Lehmann's bounds on two ¹Σ⁺ levels of two electrons on charges 1, 1/2, 1/2 and 1/2 (line, R = 3 bohr)

Two electrons move in the continuum around fixed point charges: X(1), X(2), X(3) and X(4) lie on a line in that order, with spacing R, where R = 3. In atomic units Ĥ = h₁ + h₂ + 1/r₁₂, with h = −∇²/2 − 1/r_X(1) − (1/2)/r_X(2) − (1/2)/r_X(3) − (1/2)/r_X(4). Energies omit the Coulomb energy among the centres, 2·(1/4)/3 + (1/2)/3 + (1/4)/6 + (1/2)/6 + (1/2)/9 ≈ 0.514. The point group is C∞v, of whose rotations about the z axis only multiples of 45° are used to sort the states. In the sector ¹Σ⁺ (totally symmetric), the levels are E₀ ≤ E₁ ≤ …, with each multiplet counted once. Enclose the lowest few together.

Energy bounds are rounded outwards (lower ones and ρ down, upper ones up), and certified gaps are rounded up. The height above E₀ and its percentage come from the printed bounds.

The states of h below −0.2 are counted by the eigenvalues above 1 of its Birman–Schwinger kernel. Expanding that in 1140 Sturmians, with a bound on the rest, shows that eigenvalue number 18 is at most 0.963, so there are only 17: 7×σ + 4×π + δ. Gaussian orbitals |i⟩ approximate those, and 5×σ + 3×π + δ more allow for correlation. Bounds on their residuals prove h ≥ Σ eᵢ|i⟩⟨i| − 0.2(1 − P), where P projects on all 30. These are the main ones used below, with their radius about the centre of charge, their mean inverse distance from each kind of centre (which shows where they sit) and their e:

orbital | √⟨r²⟩ | ⟨1/r_X(1)⟩ | ⟨1/r_X(2)⟩ | ⟨1/r_X(3)⟩ | ⟨1/r_X(4)⟩ | e
1σ | 3.59 | 0.93 | 0.41 | 0.19 | 0.12 | −0.8236
2σ | 3.10 | 0.30 | 0.46 | 0.52 | 0.26 | −0.6281
3σ | 4.37 | 0.27 | 0.39 | 0.37 | 0.41 | −0.4893
4σ | 5.8 | 0.22 | 0.27 | 0.32 | 0.35 | −0.3350
5σ | 6.0 | 0.25 | 0.22 | 0.21 | 0.15 | −0.3251

Without repulsion a configuration has its bare energy, the sum of its e. A state with an electron outside P is only known to lie above −0.8236 − 0.2 = −1.0236, a ceiling on every bound from these orbitals. Bazley's projection restores part of the repulsion: by Cauchy–Schwarz, 1/r₁₂ is at least the operator that is (Q r₁₂ Q)⁻¹ on a set Q of configurations and 0 elsewhere, so that replacement lowers every level.

Alone in Q, a configuration is lifted by 1/⟨r₁₂⟩, which is less than its true ⟨1/r₁₂⟩, while the others stay at their bare energies. The lowest few are:

sector | configuration | bare | ⟨r₁₂⟩ | bare + 1/⟨r₁₂⟩ | ⟨1/r₁₂⟩
¹Σ⁺ | (1σ)² | −0.8236 − 0.8236 = −1.6472 | 2.379 | −1.23 | 0.579
¹Σ⁺ | 1σ 2σ | −0.8236 − 0.6281 = −1.4517 | 4.566 | −1.23 | 0.322
¹Σ⁺ | 1σ 3σ | −0.8236 − 0.4893 = −1.3129 | 5.837 | −1.14 | 0.281
¹Σ⁺ | (2σ)² | −0.6281 − 0.6281 = −1.2562 | 3.749 | −0.99 | 0.368
¹Σ⁺ | 1σ 4σ | −0.8236 − 0.3350 = −1.1586 | 6.665 | −1.01 | 0.235
¹Σ⁺ | 1σ 5σ | −0.8236 − 0.3251 = −1.1487 | 5.804 | −0.98 | 0.234
¹Σ⁺ | 2σ 3σ | −0.6281 − 0.4893 = −1.1174 | 3.624 | −0.84 | 0.379

That projection supplies a ρ ≤ Eₙ. Take the lowest n Ritz functions ψ of K correlated Gaussians, with upper bounds λ and residuals r = (Ĥ − λ)ψ. If their matrix of (Ĥ − x)(Ĥ − ρ) has k negative eigenvalues, then at least k levels lie between x and ρ, so Eₙ₋ₖ > x. That is Lehmann's bound. Even with half its kinetic energy, h is certified to stay above −1.53. So with T the electrons' kinetic energy and any s > 0, Ĥ + c ≥ (T + s)/2 for c = 3.06 + s/2. Dividing the product by Ĥ + c gives a weighted bound, in which (ρ + c)μ takes the place of ‖r‖² when x is near λ, for a certified μ ≥ 2⟨r|(T + s)⁻¹|r⟩. For comparison, "one by one" estimates the gap from applying that to single functions from the top down, each taking as its ρ the better of the result for the level above and Bazley's bound on it.

¹Σ⁺ has 12·13/2 (σ⊗σ) + 7·8/2 (π⊗π) + 2·3/2 (δ⊗δ) = 109 configurations. With Q made from the lowest orbitals:

orbitals | size of Q | E₀ ≥ | E₁ ≥ | E₂ ≥
1 | 1 | −1.4517 | −1.3129 | −1.2562
2 | 3 | −1.3129 | −1.2787 | −1.1586
3 | 6 | −1.2799 | −1.1919 | −1.1586
5 | 7 | −1.2790 | −1.1915 | −1.1586
7 | 16 | −1.2774 | −1.1891 | −1.0891
12 | 25 | −1.2772 | −1.1879 | −1.0683
17 | 39 | −1.2769 | −1.1875 | −1.0676
23 | 63 | −1.2753 | −1.1848 | −1.0666
30 | 109 | −1.2738 | −1.1800 | −1.0619

Take n = 2, ρ = −1.062, s = 1 and c = 3.56. In brackets is each Ritz value's gap to its weighted lower bound, with both rounded outwards:

K | λ₀ | λ₁ | seconds
8 | −1.252 (0.779) | −1.142 (0.417) | 0.1
16 | −1.2652 (0.2092) | −1.163 (0.224) | 0.3
32 | −1.2698 (0.0330) | −1.1700 (0.0780) | 0.6
64 | −1.2709 (0.0061) | −1.1715 (0.0143) | 1.7
128 | −1.27118 (0.00074) | −1.1717 (0.0019) | 7.9
256 | −1.271209 (0.000076) | −1.17182 (0.00020) | 31

At K = 256, the certified gaps compare with the estimates from the matrix's diagonal alone:

level | ‖r‖²/(ρ − λ) | unweighted gap | μ(ρ + c)/(ρ − λ) | weighted gap | one by one
E₀ | 0.00887/0.209209 ≈ 0.042 | 0.043 | 6.26×10⁻⁶·2.498/0.209209 ≈ 7.5×10⁻⁵ | 0.000076 | 0.00015
E₁ | 0.00959/0.10982 ≈ 0.087 | 0.088 | 8.35×10⁻⁶·2.498/0.10982 ≈ 0.00019 | 0.00020 | 0.00019

level | leading configurations (uncertified) | best enclosure | height above E₀
E₀ | 1σ 2σ 60%, (1σ)² 25% | [−1.271285, −1.271209] | —
E₁ | (1σ)² 42%, 1σ 3σ 42% | [−1.17202, −1.17182] | [0.099189, 0.099465] (±0.14%)